Free energy of the lattice gas on the square lattice with second neighbours

The infinite square lattice with second neighbours has a site at each integer (x,y). Sites that differ by (1,0) or (0,1) share a bond of type 1, and those that differ by (1,−1) or (1,1) share a bond of type 2. Each site holds n = 0 or 1 particles. The Boltzmann weight has a factor 2^(nᵢnⱼ) for each bond of type 1, (1/3)^(nᵢnⱼ) for each bond of type 2 and 2^nᵢ for each site. Bound κ = lim Z^(1/N), where Z sums these weights on a rectangle of N sites with free boundaries. The free energy per site is −kT ln κ.

Bounds are rounded outwards (lower ones down, upper ones up), and the gaps between them come from the printed numbers.

Let λₙ and μₙ be the growth factors of Z per row on an open strip and on a cylinder, with rows of n sites. Building Z column by column instead uses a matrix S that is symmetric, because the weights are mirror symmetric. Rayleigh's principle for S, with half of a strip as trial vector, gives κ^(n−m) ≥ λₙ/λₘ for odd m < n, and tr Sⁿ gives κⁿ ≤ μₙ for even n (Calkin–Wilf).

Each growth factor is the top eigenvalue of a transfer matrix T. Rows equivalent under spatial symmetry form one class. Entry (i, j) sums the weights of all rows of class j that can follow one of class i.

Strip of 1, on 0, 1: T = [1 2; 1 4], so λ₁ = (5 + √17)/2 ≈ 4.5616.
Strip of 2, on 00, 01, 11: 9T = [9 36 72; 9 42 48; 9 24 32] has the characteristic factor x³ − 83x² − 114x + 4752, so λ₂ ≈ 9.2982.
Cylinder of 2, joined both ways round, on 00, 01, 11: 81T = [81 324 1296; 81 342 288; 81 72 64] maps (46, 28, 11) to (27054, 16470, 6446), so 6446/11 ≤ 81μ₂ ≤ 16470/28. Numerically, μ₂ ≈ 7.2543.
Strip of 3, on 000, 001, 010, 011, 101, 111: 81T = [81 324 162 1296 324 2592; 81 486 54 648 648 1728; 81 108 324 864 36 576; 81 162 108 432 72 384; 81 648 18 288 1296 1152; 81 216 36 192 144 256] maps (13, 14, 5, 4, 19, 4) to (28107, 29943, 10629, 8493, 40599, 8785), so 8493/4 ≤ 81λ₃ ≤ 8785/4. Numerically, λ₃ ≈ 26.507.
Cylinder of 3, on 000, 001, 011, 111: 729T = [729 4374 17496 46656; 729 3888 8424 10368; 729 2106 3456 2304; 729 972 864 512] maps (17, 8, 4, 2) to (210681, 97929, 47673, 24649), so 47673/4 ≤ 729μ₃ ≤ 210681/17. Numerically, μ₃ ≈ 16.734.

Each eigenvalue lies between a Rayleigh quotient and the largest ratio (Tv)ᵢ/vᵢ of a positive vector (Collatz–Wielandt), and what follows uses those enclosures unrounded, or the exact values. The table skips some odd n, takes the best m, and gives the least gap so far in ln κ over the estimated entropy, Δ ≈ 0.60 per site.
n | m | κ ≥ | κ ≤ | gap/Δ | time
2 | 1 | 2.0383 | 2.6934 | 46% | <0.01 s
3 | 1 | 2.4105 | – | 18% | <0.01 s
4 | 1 | 2.4048 | 2.5499 | 9.4% | <0.01 s
5 | 3 | 2.4961 | – | 3.6% | <0.01 s
6 | 3 | 2.4959 | 2.5341 | 2.5% | <0.01 s
8 | 7 | 2.5219 | 2.5314 | 0.63% | <0.01 s
10 | 9 | 2.5285 | 2.5309 | 0.16% | 0.01 s
12 | 11 | 2.53011 | 2.53070 | 0.039% | 0.05 s
14 | 13 | 2.53051 | 2.53066 | 0.0099% | 0.2 s
16 | 15 | 2.530613 | 2.530649 | 0.0024% | 0.9 s

Parity matters here: λ₃/λ₂ = 2.851 exceeds κ.

Altogether 0.928461 ≤ ln κ ≤ 0.928476. With all weights raised to the powers 1 ∓ 0.01, μ₁₆ gives κ ≤ 2.522489 and κ ≤ 2.538885. As ln κ is convex in that power, chords to κ ≥ 2.530613 bound its slope, the mean log weight per site: 0.3215 ≤ ⟨ln w⟩ ≤ 0.3264. So the entropy has 0.6020 ≤ ln κ − ⟨ln w⟩ ≤ 0.6070.